Rydberg blockade on a king's graph with vacancies (20 atoms), at detuning Δ = 4

20 atoms sit on a square grid of spacing 1 (dots are empty):
  .  1  2  3  .  4
  5  6  .  7  8  9
 10 11  . 12 13 14
 15 16 17 18 19 20
A radius of 1.6 blockades 45 pairs. No such pair may be doubly excited. In units of half the Rabi frequency, H = −Σ σˣᵢ − Δk on the allowed configurations, where k counts excited atoms and Δ = 4. Bound the lowest energy E₀.

Bounds, including those on Hψ/ψ, ⟨k⟩ and the cliques' levels, are rounded outwards (lower ones down, upper ones up). Widths come from the printed bounds.

Keeping the blockade only inside the cliques {1,5,6}, {2,3,7}, {4,8,9}, {10,11,15,16}, {12,17,18}, {13,14,19,20} enlarges the space, which can only lower the energy. Each clique is then a superatom whose drive grows as √size, with lowest level −(4 + √(16 + 4×4))/2 > −4.829 and −(4 + √(16 + 4×3))/2 > −4.646, so E₀ ≥ −2×4.829 − 4×4.646 = −28.242.

Off-diagonal elements are ≤ 0, so E₀ ≥ min Hψ/ψ for any ψ > 0 (Barta). The N(k) configurations with k excitations leave at most F(k) atoms free to be excited. Take ψ = 1.2ᵏ. Then Hψ/ψ (last column) is lowest for an excited set that leaves the most free:
k | N | such a set | its free atoms | F | −k/1.2 − 4k − 1.2F ≥
0 | 1 | {} | {1…20} | 20 | −24
1 | 20 | {4} | {1,2,3,5,6,7,10…20} | 17 | −25.24
2 | 145 | {3,4} | {1,5,6,10…20} | 14 | −26.47
3 | 477 | {1,3,4} | {10…20} | 11 | −27.7
4 | 749 | {1,3,4,10} | {12,13,14,17,18,19,20} | 7 | −27.74
5 | 534 | {1,3,4,10,17} | {13,14,19,20} | 4 | −28.97
6 | 138 | {1,3,4,10,12,14} | {} | 0 | −29
So this ψ gives E₀ ≥ −29.00. From above, ψ = 2.5ᵏ weights the rows by N×6.25ᵏ, mostly k = 4 (7.8%), k = 5 (34.9%) and k = 6 (56.4%). The unrounded weights give ⟨k⟩ ≥ 5.468, so E₀ ≤ −(4 + 2/2.5)⟨k⟩ ≤ −26.24.

Now let ψ be any function of k. Barta gives E₀ ≥ −28.72 if every ratio r(k) = ψ(k+1)/ψ(k) has F(k)r(k) ≤ 28.72 − 4k − k/r(k−1). Rounding each down:
  r(0) = 28.72/20 → 1.436
  r(1) = (28.72 − 4 − 1/1.436)/17 → 1.413
  r(2) = (28.72 − 8 − 2/1.413)/14 → 1.378
  r(3) = (28.72 − 12 − 3/1.378)/11 → 1.322
  r(4) = (28.72 − 16 − 4/1.322)/7 → 1.384
  r(5) = (28.72 − 20 − 5/1.384)/4 → 1.276
and finally 28.72 − 24 − 6/1.276 ≈ 0.018 ≥ 0. This is a tridiagonal eigenproblem with squared off-diagonals (k+1)F(k) = 20, 34, 42, 44, 35, 24. Rayleigh's upper bound replaces F(k) by its mean (k+1)N(k+1)/N(k), giving 20, 2²×145/20 ≈ 29.0, 3²×477/145 ≈ 29.6, 4²×749/477 ≈ 25.1, 5²×534/749 ≈ 17.8, 6²×138/534 ≈ 9.30.

Barta's and Rayleigh's bounds, each optimized separately, with parameters counted after symmetry and widths relative to the 2.9554 that driving provably gains below −24:
  ψ(k), from the two tridiagonal eigenvalues (6 parameters): [−28.7102, −26.2653], 83%
  a factor per excited atom (20 parameters): [−28.2039, −26.8140], 47%
  × a function of k (25 parameters, 0.2 s): [−28.1229, −26.8157], 44%
  × a factor per free atom (42 parameters, 1 s): [−27.2136, −26.9423], 9.2%
  × pair factors at distance 2 in the blockade graph (82 parameters, 3 s): [−27.1503, −26.9446], 7.0%
  eigenvector (all 2064 configurations): [−26.9555, −26.9554]

Eigenvectors also give E₀ ≥ −25.6136 at Δ = 3.75 and −28.3116 at 4.25. By concavity in Δ, the ground state's ⟨k⟩ lies between 4(26.9554 − 25.6136) = 5.3672 and 4(28.3116 − 26.9554) = 5.4248. So a measurement finds one of the 138 maximum independent sets with probability ≥ ⟨k⟩ − 5 ≥ 0.3672 (numerically 0.53).